Casimir bounds for a Heisenberg magnet on a graph of nine sites and 14 bonds

Site i has spin sᵢ and spin vector Sᵢ (ħ = 1). Enclose the lowest eigenvalue E₀ of
  (a) H = S₁·S₂ + S₁·S₃ + S₁·S₄ + 4S₂·S₃ + 4S₂·S₄ + S₃·S₅ + S₄·S₅ + 4S₅·S₆ + 4S₅·S₇ + S₆·S₈ + 4S₆·S₉ + S₇·S₈ + 4S₇·S₉ + S₈·S₉, with all spins 1
  (b) H = −S₁·S₂ + 2S₁·S₃ + 2S₁·S₄ + 2S₂·S₃ + 2S₂·S₄ − S₃·S₅ − S₄·S₅ − S₅·S₆ − S₅·S₇ + 2S₆·S₈ + 2S₆·S₉ + 2S₇·S₈ + 2S₇·S₉ − S₈·S₉, with spin 3/2 on sites 1, 2, 5, 8 and 9; 1/2 on sites 3, 4, 6 and 7
  (c) H = 3S₁·S₂ + S₁·S₃ + S₁·S₄ + S₂·S₃ + S₂·S₄ + S₃·S₅ + S₄·S₅ + S₅·S₆ + S₅·S₇ + S₆·S₈ + S₆·S₉ + S₇·S₈ + S₇·S₉ + 3S₈·S₉, with spin 5/2 on sites 1, 2, 3, 4, 6, 7, 8 and 9; 1/2 on site 5

Bounds are rounded outwards (lower ones down, upper ones up). Percentages come from the rounded numbers as printed.

(a) Giving each term its own lowest eigenvalue, E₀ ≥ −64. Larger blocks can do better, and the addition of angular momenta solves some of them.

If the spins of two groups of sites add up to p ≥ q, the scalar product of their spin vectors is at least −q(p + 1). Allowing stars (a site with some of its neighbours), write H as the sum of the left sides in
  S₁·(S₃ + S₄) ≥ −1·3 = −3
  3S₂·(S₃ + S₄) ≥ −3·1·3 = −9
  S₂·(S₁ + S₃ + S₄) ≥ −1·4 = −4
  S₅·(S₃ + S₄ + S₆ + S₇) ≥ −1·5 = −5
  2S₆·(S₅ + S₉) ≥ −2·1·3 = −6
  S₆·(S₅ + S₈ + S₉) ≥ −4
  2S₇·(S₅ + S₉) ≥ −6
  S₇·(S₅ + S₈ + S₉) ≥ −4
  S₉·(S₆ + S₇ + S₈) ≥ −4
The shared terms add up: 3 + 1 = 4 for S₂·S₃, S₂·S₄; 1 + 2 + 1 = 4 for S₅·S₆, S₅·S₇; 2 + 1 + 1 = 4 for S₆·S₉, S₇·S₉. So E₀ ≥ −45.

Over all pairs of a group with total spin S, Σ Sᵢ·Sⱼ = [S(S+1) − Σ sᵢ(sᵢ+1)]/2. Allowing fully connected groups, write H as the sum of the left sides in
  3S₂·(S₃ + S₄) ≥ −9
  S₃·(S₁ + S₂) ≥ −3
  (5/2)S₅·(S₆ + S₇) ≥ −(5/2)·1·3 = −15/2
  S₅·(S₃ + S₄ + S₆ + S₇) ≥ −5
  (1/2)S₆·(S₅ + S₈ + S₉) ≥ −(1/2)·1·4 = −2
  (1/2)S₇·(S₅ + S₈ + S₉) ≥ −2
  3S₉·(S₆ + S₇) ≥ −9
  S₁·S₂ + S₁·S₄ + S₂·S₄ ≥ (0 − 3·2)/2 = −3
  (1/2)[S₆·S₈ + S₆·S₉ + S₈·S₉] ≥ (1/2)(0 − 3·2)/2 = −3/2
  (1/2)[S₇·S₈ + S₇·S₉ + S₈·S₉] ≥ −3/2
Here 3 + 1 = 4 for S₂·S₃, S₂·S₄; 5/2 + 1 + 1/2 = 4 for S₅·S₆, S₅·S₇; 1/2 + 1/2 = 1 for S₆·S₈, S₇·S₈, S₈·S₉; 1/2 + 3 + 1/2 = 4 for S₆·S₉, S₇·S₉. So E₀ ≥ −87/2 = −43.5. Allowing bipartite blocks (two groups with every bond between them) gains nothing.

For an upper bound, take the state with
  S₃ + S₄ (spin 2) and S₁ + S₂ (spin 2) coupled to spin 0, with scalar product −6
  S₅ + S₉ (spin 2) and S₆ + S₇ (spin 2) coupled to spin 0, with scalar product −6
  S₈ᶻ = 1
In a group of sites at its largest spin p, Sᵢ acts as sᵢ/p times the group's spin, and an inner bond gives sᵢsⱼ. A bond between separate factors of the state gives ⟨Sᵢᶻ⟩⟨Sⱼᶻ⟩. This gives ⟨H⟩ = 1 − 3/2 − 3/2 + 4·(−3/2) + 4·(−3/2) + 4·(−3/2) + 4·(−3/2) + 4·(−3/2) + 4·(−3/2) = −38.

Hence −43.5 ≤ E₀ ≤ −38, a gap of 14% of the trial energy's depth below the spectrum's mean (at 0). Numerically (uncertified) E₀ ≈ −39.0734, so the lower bound has 80% of the slack.

(b) Term by term, E₀ ≥ −55/2.

Allowing stars, write H as the sum of the left sides in
  −S₁·S₂ ≥ −9/4
  −S₃·S₅ ≥ −3/4
  −S₄·S₅ ≥ −3/4
  −S₅·S₆ ≥ −3/4
  −S₅·S₇ ≥ −3/4
  −S₈·S₉ ≥ −9/4
  2S₃·(S₁ + S₂) ≥ −2·(1/2)·4 = −4
  2S₄·(S₁ + S₂) ≥ −4
  2S₆·(S₈ + S₉) ≥ −4
  2S₇·(S₈ + S₉) ≥ −4
So E₀ ≥ −47/2 = −23.5. Allowing fully connected groups gains nothing. Allowing bipartite blocks gains nothing.

For an upper bound, take the state with
  S₁ + S₂ (spin 3) and S₃ + S₄ (spin 1) coupled to spin 2 up, with scalar product −4 and ⟨S₁ᶻ⟩ = ⟨S₂ᶻ⟩ = 4/3, ⟨S₃ᶻ⟩ = ⟨S₄ᶻ⟩ = −1/3
  S₈ + S₉ (spin 3) and S₆ + S₇ (spin 1) coupled to spin 2 up, with scalar product −4 and ⟨S₆ᶻ⟩ = ⟨S₇ᶻ⟩ = −1/3, ⟨S₈ᶻ⟩ = ⟨S₉ᶻ⟩ = 4/3
  S₅ᶻ = −3/2
The moments follow from a rule: if spins p and q are coupled to total spin S with Sᶻ = S, the first has the mean z component [S(S+1) + p(p+1) − q(q+1)]/(2S + 2). This gives ⟨H⟩ = −9/4 + 2·(−1) + 2·(−1) + 2·(−1) + 2·(−1) − (−1/3)·(−3/2) − (−1/3)·(−3/2) − (−3/2)·(−1/3) − (−3/2)·(−1/3) + 2·(−1) + 2·(−1) + 2·(−1) + 2·(−1) − 9/4 = −45/2 = −22.5.

Hence −23.5 ≤ E₀ ≤ −22.5, a gap of 4.4% of the trial energy's depth below the spectrum's mean (at 0). Numerically E₀ ≈ −23.1129, so the upper bound has 61% of the slack.

(c) Term by term, E₀ ≥ −259/2.

Allowing stars, write H as the sum of the left sides in
  S₁·S₂ ≥ −(5/2)·(7/2) = −35/4
  S₈·S₉ ≥ −35/4
  S₁·(S₂ + S₃ + S₄) ≥ −(5/2)·(17/2) = −85/4
  S₂·(S₁ + S₃ + S₄) ≥ −85/4
  S₅·(S₃ + S₄ + S₆ + S₇) ≥ −(1/2)·11 = −11/2
  S₈·(S₆ + S₇ + S₉) ≥ −85/4
  S₉·(S₆ + S₇ + S₈) ≥ −85/4
Here 1 + 1 + 1 = 3 for S₁·S₂, S₈·S₉. So E₀ ≥ −108.

Allowing fully connected groups, write H as the sum of the left sides in
  S₁·S₂ ≥ −35/4
  S₈·S₉ ≥ −35/4
  S₅·(S₃ + S₄ + S₆ + S₇) ≥ −11/2
  S₁·S₂ + S₁·S₃ + S₂·S₃ ≥ (3/4 − 3·(35/4))/2 = −51/4
  S₁·S₂ + S₁·S₄ + S₂·S₄ ≥ −51/4
  S₆·S₈ + S₆·S₉ + S₈·S₉ ≥ −51/4
  S₇·S₈ + S₇·S₉ + S₈·S₉ ≥ −51/4
Here 1 + 1 + 1 = 3 for S₁·S₂, S₈·S₉. So E₀ ≥ −74. Allowing bipartite blocks gains nothing.

For an upper bound, take the state with
  S₅ and S₃ + S₄ + S₇ (spin 15/2) coupled to spin 7 up, with scalar product −17/4 and ⟨S₃ᶻ⟩ = ⟨S₄ᶻ⟩ = ⟨S₇ᶻ⟩ = 119/48, ⟨S₅ᶻ⟩ = −7/16
  the singlets S₁·S₂ = S₈·S₉ = −35/4
  S₆ᶻ = 5/2
This gives ⟨H⟩ = 3·(−35/4) − 17/12 − 17/12 + (−7/16)·(5/2) − 17/12 + 3·(−35/4) = −1851/32 ≤ −57.8437.

Hence −74 ≤ E₀ ≤ −57.8437, a gap of 28% of the trial energy's depth below the spectrum's mean (at 0).